Torsional levels of 2-aza-1,3-butadiene

Let φ be the C–C–N–C dihedral angle of 2-aza-1,3-butadiene (SMILES C=CN=C). In cm⁻¹, on 2π-periodic functions,

H = −(d/dφ)F(d/dφ) + V, F = 3.56 + 0.96 cos φ + 0.38 cos 2φ + 0.15 cos 3φ,
V = 899 + 342 cos φ − 117 cos 2φ + 565 cos 3φ + 161 cos 4φ + 68 cos 5φ + 32 cos 6φ.

V was fitted to MP2/def2-TZVPP energies along a relaxed scan (rms error 7 cm⁻¹), and F to the inverse reduced moment of inertia; the rounded numbers define H. Let E₀ < E₁ < … be the levels whose states are even in φ. Bound the ground level E₀ and the spacings above it, and find what they prove about the shape of 2-aza-1,3-butadiene. All claims are about this model, not about experiment.

Bounds, including derived ones, the tabulated min U and any figure marked "at least", are rounded outwards (lower ones down, upper ones up). Percentages come from the printed numbers.

Between 0° and 180°, V peaks at 0° (1950.0) and 110° (1338.1). The well at 52° has V = 488.970 and V″ = 6218.08, so its harmonic quantum is √(2·3.93515·6218.08) = 221.220 and its harmonic ground level 599.580. The well at 180° has V = 0.000 and V″ = 3867.00, so its harmonic quantum is √(2·2.83000·3867.00) = 147.943 and its harmonic ground level 73.972.

For any S(φ), Barta's inequality with exp S gives E₀ ≥ min U, where U = V − (FS′)′ − FS′². A cosine series S makes U a polynomial in cos φ, whose minimum is checked by Sturm's theorem.

S = −13 cos φ gives U ≈ 614.2 + 264.0 cos φ + 141.2 cos 2φ + 585.5 cos 3φ + 173.2 cos 4φ + 74.3 cos 5φ + 32.0 cos 6φ, with the minima 53.3 at 55° and 36.8 at 180°.

S = −17.08 cos φ + 2.23 cos 2φ gives a U with the minima 73.751 at 62° and 73.369 at 172°.

S = −8.75779 cos φ + 6.7733 cos 2φ + 1.08624 cos 3φ gives a U with the minima 73.7940 at 44°, 73.7880 at 148° and 73.7846 at 173°.

cosines in S | best min U found | distance to the upper bound 73.794523, relative to the zero-point energy 73.8 | time
1 | 36.7 | 50% | 70 ms
2 | 73.36 | 0.59% | 100 ms
3 | 73.7845 | 0.014% | 200 ms
4 | 73.79385 | 0.00091% | 300 ms

Excited levels need another argument. Keep cos mφ for m ≤ M. Within the omitted waves H ≥ 2.83m², and only the first 6 of them couple back, so a finite matrix bounds every level from below. That floor passes E₂ only from m ≈ √(596.1/2.83) = 14.5. The upper ends are Ritz values, and the results after this table use M = 32. Rows that would repeat the one above are left out.

M | E₀ | E₂ | time
4 | [−139, 167] | [64, 954] | 7 ms
8 | [−2, 84] | [177, 608] | 8 ms
12 | [72.3, 74.3] | [417, 598] | 10 ms
16 | [73.784, 73.803] | [543, 597] | 10 ms
20 | [73.794487, 73.794563] | [596.1221, 596.1232] | 20 ms
24 | [73.794522, 73.794523] | [596.122877, 596.122881] | 20 ms
28 | [73.794522, 73.794523] | [596.122879, 596.122880] | 30 ms

In this table Barta's bound with 4 cosines is passed at M = 20. The lowest harmonic level, 73.972, is too high by at least 0.17.

With E₁ in [364.1356, 364.1357], the spacing E₁ − E₀ is 290.34 to 290.35. The same truncation works in the other sector, where the bounds are subtracted before rounding. Among sin mφ, the lowest level is 146.27 to 146.28 above E₀. E₀ is about 1264.3 below the lowest peak, at 110°.

Which levels belong to the well at 52°? A Ritz vector's residual, over the certified distance to the neighbouring levels, bounds the error in any probability (Davis–Kahan), here by 3×10⁻⁶. The weights from 0° to 110°, with its symmetric images, are:

level | energy | weight
E₀ | [73.794522, 73.794523] | ≤ 0.001
E₁ | [364.1356, 364.1357] | ≤ 0.001
E₂ | [596.122879, 596.122880] | ≥ 0.999

So E₂ is the first of these levels to lie mostly in that range, and it is below the well's rim, 1338.1. That conformer of 2-aza-1,3-butadiene is 522.32 to 522.33 cm⁻¹ above the ground level. Against the well at 180°, the minima alone would say 488.97, and the harmonic levels 525.61.

Gaps and ratios use the printed bounds unless stated. Intermediate decimals and uncertified values are each rounded from full precision.